The 3sσ level of NeN¹⁶⁺ at R = 0.3 bohr

An electron in ℝ³ has H = −½Δ − 10/r_A − 7/r_B in atomic units, with A and B fixed 0.3 apart. In ξ = (r_A+r_B)/0.3 and η = (r_B−r_A)/0.3, 3sσ has axial angular momentum m = 0, 2 nodes in ξ and no node in η. We enclose the 3sσ eigenvalue E.

Bounds are rounded outwards (lower ones down, upper ones up). Gaps and percentages come from the printed numbers, unless stated otherwise.

At R = 0 the level is the 3s state of charge 17, at −289/18. At large R, 3sσ becomes A's n = 3 parabolic state with n₁ = 2, n₂ = 0, at −50/9.

With E = −(200/9)p², 2r_Ar_B(H−E) splits into
X = −∂(ξ²−1)∂ + p²(ξ²−1) − 5.1ξ on ξ > 1 and Y = −∂(1−η²)∂ + p²(1−η²) − 0.9η on |η| < 1.
Let α be X's third eigenvalue, and β Y's lowest. Both grow with p, and they cancel at the p of 3sσ. So any p and λ with α ≥ λ ≥ −β prove E ≥ −(200/9)p², and the reverse inequalities prove the reverse.

For a lower bound take p = 0.75 and λ = −0.2, and put ν = 5.1/2p = 17/5 and x = 1.5(ξ−1). Expand in Laguerre functions, f = e^(−x/2) Σ cₖLₖ(x). X is the diagonal 3(k+1/2) − ν(ν−1) − 5.1, plus D†D with D = x d/dx + x/2 − 12/5. D†D is a sum of squares that link neighbouring k. Dropping the squares that reach k ≥ 4 can only lower X + 0.2. It leaves a diagonal tail ≥ 0.440 and this form, exact in the proof and rounded here:
−11.56c₀² − 8.56c₁² − 5.56c₂² − 2.56c₃² + (2.4c₀ + c₁)² + (1.4c₁ + 2c₂)² + (0.4c₂ + 3c₃)².
Gaussian elimination, here and below on the exact form, gives the pivots −5.80 (c₀), −4.61 (c₁), 0.302 (c₂), 1.67 (c₃). Each negative one counts an eigenvalue under λ, and with 2 negative pivots, α ≥ −0.2.

On series Σ (2l+1)uₗPₗ(η) of Legendre polynomials, Y − 0.2 has the form Σ [(2l+1)(l²+l−1.1)uₗ² + 0.9(l+1)(uₗ−uₗ₊₁)² + 0.5625(l+1)(l+2)(uₗ−uₗ₊₂)²/(2l+3)]. Dropping the squares that reach l ≥ 4 leaves a tail ≥ 18.9 and this symmetric 4×4 band matrix:
l | diagonal | to l+1 | to l+2 | pivot
0 | 0.175 | −0.9 | −0.375 | 0.175
1 | 6.075 | −1.8 | −0.675 | 1.45
2 | 29.38 | −2.7 | – | 19.0
3 | 79.68 | – | – | 78.3
With no negative pivot, β ≥ 0.2 and E ≥ −(200/9)(0.75)² ≥ −12.50.

For an upper bound keep every square, but set the coefficients with k ≥ 4 or l ≥ 4 to zero, which can only raise α and β. At p = 0.745, λ = −0.25 and ν = 510/149, X + 0.25 gives
−11.65c₀² − 8.673c₁² − 5.693c₂² − 2.713c₃² + (2.423c₀ + c₁)² + (1.423c₁ + 2c₂)² + (0.4228c₂ + 3c₃)² + (−0.5772c₃)²,
with pivots −5.78 (c₀), −4.63 (c₁), 0.234 (c₂), −0.268 (c₃), so α < −0.25. Y − 0.25 gives Σ [(2l+1)(l²+l−1.15)uₗ² + 0.9(l+1)(uₗ−uₗ₊₁)² + 0.555025(l+1)(l+2)(uₗ−uₗ₊₂)²/(2l+3)], which is about −0.084 at (u₀, u₁, u₂, u₃) = (5, 1, 0, 0). So β < 0.25 and E < −12.33.

Keeping N Laguerre and L Legendre terms, and tuning p, gives these bounds on E. The spreads are the distances between the two bounds on α, and on β, at the true p.
N | L | α spread | β spread | lower | upper | gap/(−E) | time
0 | 0 | – | – | −22.2 | none | – | 4 ms
4 | 2 | 0.009 | 0.4 | −12.96 | −12.36 | 4.8% | 7 ms
4 | 4 | 0.009 | 0.0005 | −12.394 | −12.381 | 0.10% | 5 ms
5 | 4 | 0.001 | 0.0005 | −12.3935 | −12.3913 | 0.018% | 8 ms
6 | 6 | 0.0002 | 3×10⁻⁸ | −12.39267 | −12.39237 | 0.0024% | 8 ms
8 | 6 | 1×10⁻⁵ | 3×10⁻⁸ | −12.392597 | −12.392580 | 0.00014% | 4 ms
10 | 6 | 1×10⁻⁶ | 3×10⁻⁸ | −12.3925917 | −12.3925902 | 1.2×10⁻⁵% | 6 ms
13 | 6 | 4×10⁻⁸ | 3×10⁻⁸ | −12.39259117 | −12.39259106 | 8.9×10⁻⁷% | 8 ms
The first row, with no squares, solves 10p + 2.55/p − 6.5025/p² = 6. With long cuts but one whole group of squares omitted, the bound is −19.6 without D†D (58% too low), −13.5 without 0.9(1−η) (8.9% too low) and −12.90 without p²(1−η²) (4.1% too low).

Uncertified, the eigenfunctions of X and Y for 3sσ have ⟨ξ⟩ = 3.194, ⟨ξ²⟩ = 16.89, ⟨η⟩ = 0.304 and ⟨η²⟩ = 0.380. So ⟨1/r_A⟩ = (20/3)(3.194 + 0.304)/(16.89 − 0.380) = 1.41, ⟨1/r_B⟩ = (20/3)(3.194 − 0.304)/(16.89 − 0.380) = 1.17. Their unrounded values give ⟨−½Δ⟩ = 9.90 and, by the virial theorem, dE/dR = 8.3.

Changing B's charge at R = 0.3, cuts that reach a gap of 0.01% before rounding give:
Z_B | p | N | L | E
0 | 0.50 | 5 | 5 | [−5.5556, −5.5555]
1.75 | 0.56 | 5 | 5 | [−7.0485, −7.0480]
3.5 | 0.62 | 6 | 5 | [−8.6759, −8.6756]
5.25 | 0.69 | 6 | 5 | [−10.450, −10.448]
7 | 0.75 | 6 | 4 | [−12.394, −12.392]
8.75 | 0.81 | 6 | 4 | [−14.552, −14.551]